Charge transfer with three strictly correlated electrons on 9 sites of a simple cubic lattice

A finite lattice model has three electrons, at most one per site. The sites are A (2,1,0), B (1,0,1), C (2,0,1), D (0,1,1), E (1,1,1), F (2,1,1), G (1,1,2), H (2,1,2), J (3,1,2). The Coulomb pair energy 36/r is rounded to w = 36, 25, 21, 18, 16, 15, 11 at squared distances r² = 1, 2, 3, 4, 5, 6, 10. For 0 ≤ x ≤ 0.6 the mean occupations are ρ = A 0.1 + x, B 0.3, C 0.6 − x, D x, E 0.4, F 0.7 − x, G 0.3, H 0.4, J 0.2. A plan is a mixture of configurations (lists of occupied sites) with these means, and V(x) is the least mean repulsion of any plan.

The pair energies are
   B  C  D  E  F  G  H  J
A 21 25 16 25 36 16 18 16
B    36 25 36 25 25 21 15
C       16 25 36 21 25 21
D          36 18 25 16 11
E             36 36 25 16
F                25 36 25
G                   36 18
H                      36

Lower bounds. For a potential u on the sites, let c be the least of repulsion minus summed u over the 84 configurations. Averaging over a plan gives V(x) ≥ c + Σ u_i ρ_i(x), a line of slope u_A + u_D − u_C − u_F. Each u below is optimal at the stated x, and a configuration that attains c is in brackets.
1. At x = 0, u = (19, 19, 26, 0, 27, 41, 12, 19, 2) has c = 82 − 79 = 3 (ABF) and Σuρ = 74.3 − 48x, so V ≥ 77.3 − 48x.
2. At x = 0.6, u = (8, 18, 13, 13, 31, 19, 18, 11, 0) has c = 62 − 44 = 18 (ABG) and Σuρ = 49.5 − 11x, so V ≥ 67.5 − 11x.
3. Lines 1 and 2 cross at x ≈ 0.26, where u = (9, 12, 16, 2, 20, 26, 11, 13, 0) has c = 60 − 34 = 26 (ABH) and Σuρ = 48.8 − 31x, so V ≥ 74.8 − 31x.
4. Lines 1 and 3 cross at x ≈ 0.15, where u = (11, 11, 18, 0, 21, 31, 12, 15, 2) has c = 62 − 41 = 21 (ACG) and Σuρ = 55.3 − 38x, so V ≥ 76.3 − 38x.
5. Lines 2 and 3 cross at x ≈ 0.37, where u = (11, 18, 18, 11, 29, 24, 18, 13, 0) has c = 62 − 47 = 15 (ABG) and Σuρ = 56.3 − 20x, so V ≥ 71.3 − 20x.
6. Lines 3 and 4 cross at x ≈ 0.21, where u = (9, 11, 16, 0, 19, 27, 10, 13, 0) has c = 60 − 33 = 27 (ABH) and Σuρ = 48.5 − 34x, so V ≥ 75.5 − 34x.
7. Lines 3 and 5 cross at x ≈ 0.32, where u = (11, 16, 18, 9, 27, 26, 16, 13, 0) has c = 62 − 45 = 17 (ACG) and Σuρ = 55.7 − 24x, so V ≥ 72.7 − 24x.
8. Lines 2 and 5 cross at x ≈ 0.42, where u = (6, 16, 11, 9, 27, 19, 16, 11, 0) has c = 62 − 38 = 24 (ABG) and Σuρ = 45.3 − 15x, so V ≥ 69.3 − 15x.

Upper bounds. At both ends, and wherever the highest line changes, a plan attains it:
x = 0: 0.3 CFG + 0.2 BFJ + 0.2 CEH + 0.1 AEH + 0.1 BFH + 0.1 CEF costs 0.3·82 + 0.2·65 + 0.2·75 + 0.1·68 + 0.1·82 + 0.1·97 = 77.3.
Lines 1 and 4, x = 1/10 = 0.1: 0.2 AEH + 0.2 BFJ + 0.2 CEH + 0.2 CFG + 0.1 BFG + 0.1 CDF costs 0.2·68 + 0.2·65 + 0.2·75 + 0.2·82 + 0.1·75 + 0.1·70 = 72.5.
Lines 4 and 6, x = 0.8/4 = 0.2: 0.2 AEH + 0.2 BFG + 0.2 CEH + 0.1 ACG + 0.1 BFJ + 0.1 CDF + 0.1 DFJ costs 0.2·68 + 0.2·75 + 0.2·75 + 0.1·62 + 0.1·65 + 0.1·70 + 0.1·54 = 68.7.
Lines 6 and 3, x = 0.7/3 = 7/30: 7/30 BFG + 0.2 AEH + 2/15 CEH + 2/15 DFJ + 0.1 CDF + 1/15 ABH + 1/15 ACG + 1/15 CEJ costs (7/30)·75 + 0.2·68 + (2/15)·75 + (2/15)·54 + 0.1·70 + (1/15)·60 + (1/15)·62 + (1/15)·62 = 2027/30.
Lines 3 and 7, x = 2.1/7 = 0.3: 0.3 BFG + 0.2 ADH + 0.2 AEH + 0.2 CEJ + 0.1 CDF costs 0.3·75 + 0.2·50 + 0.2·68 + 0.2·62 + 0.1·70 = 65.5.
Lines 7 and 5, x = 1.4/4 = 0.35: 0.2 ADH + 0.2 AEH + 0.2 BFG + 0.2 CEJ + 0.1 BDF + 0.05 ACG + 0.05 DFG costs 0.2·50 + 0.2·68 + 0.2·75 + 0.2·62 + 0.1·68 + 0.05·62 + 0.05·68 = 64.3.
Lines 5 and 8, x = 2/5 = 0.4: 0.2 ADH + 0.2 AEH + 0.2 CEJ + 0.1 ABG + 0.1 BDF + 0.1 BFG + 0.1 DFG costs 0.2·50 + 0.2·68 + 0.2·62 + 0.1·62 + 0.1·68 + 0.1·75 + 0.1·68 = 63.3.
Lines 8 and 2, x = 1.8/4 = 0.45: 0.2 ADH + 0.2 AEH + 0.15 ABG + 0.15 CEJ + 0.15 DFG + 0.1 BDF + 0.05 BEJ costs 0.2·50 + 0.2·68 + 0.15·62 + 0.15·62 + 0.15·68 + 0.1·68 + 0.05·67 = 62.55.
x = 0.6: 0.3 ADG + 0.2 ADH + 0.2 AEH + 0.2 BEJ + 0.1 BDF costs 0.3·57 + 0.2·50 + 0.2·68 + 0.2·67 + 0.1·68 = 60.9.
Mixing neighbouring plans attains it in between, so V is exact throughout. Its greatest sag below its end-to-end chord is 3.6, and relative to that the largest gap was 56% with 2 lines, 14% with 3 or 4, 3.5% with 5 or 6 and 3.1% with 7.

At a kink two potentials are optimal, so their difference stops a combination of counts n from fluctuating:
x | slope | in every optimal plan
0.1 | −48 → −38 | 4n(DGJ) + 2n(H) + n(E) − n(F) = 3, and also n(EF) = 1
0.2 | −38 → −34 | n(BD) − n(F) = 0
7/30 | −34 → −31 | 2n(D) + n(BEG) − n(F) = 1
0.3 | −31 → −24 | 7n(DE) + 5n(G) + 4n(B) + 2n(AC) = 9, and also n(DEG) = 1
0.35 | −24 → −20 | n(BDEG) − n(F) = 1
0.4 | −20 → −15 | 2n(J) − 3n(AF) − 5n(C) = −3, and also n(ACF) = 1
0.45 | −15 → −11 | n(DE) − n(FHJ) = 0
For any bias b between −48 and −38, V(x) − bx is least at x = 0.1.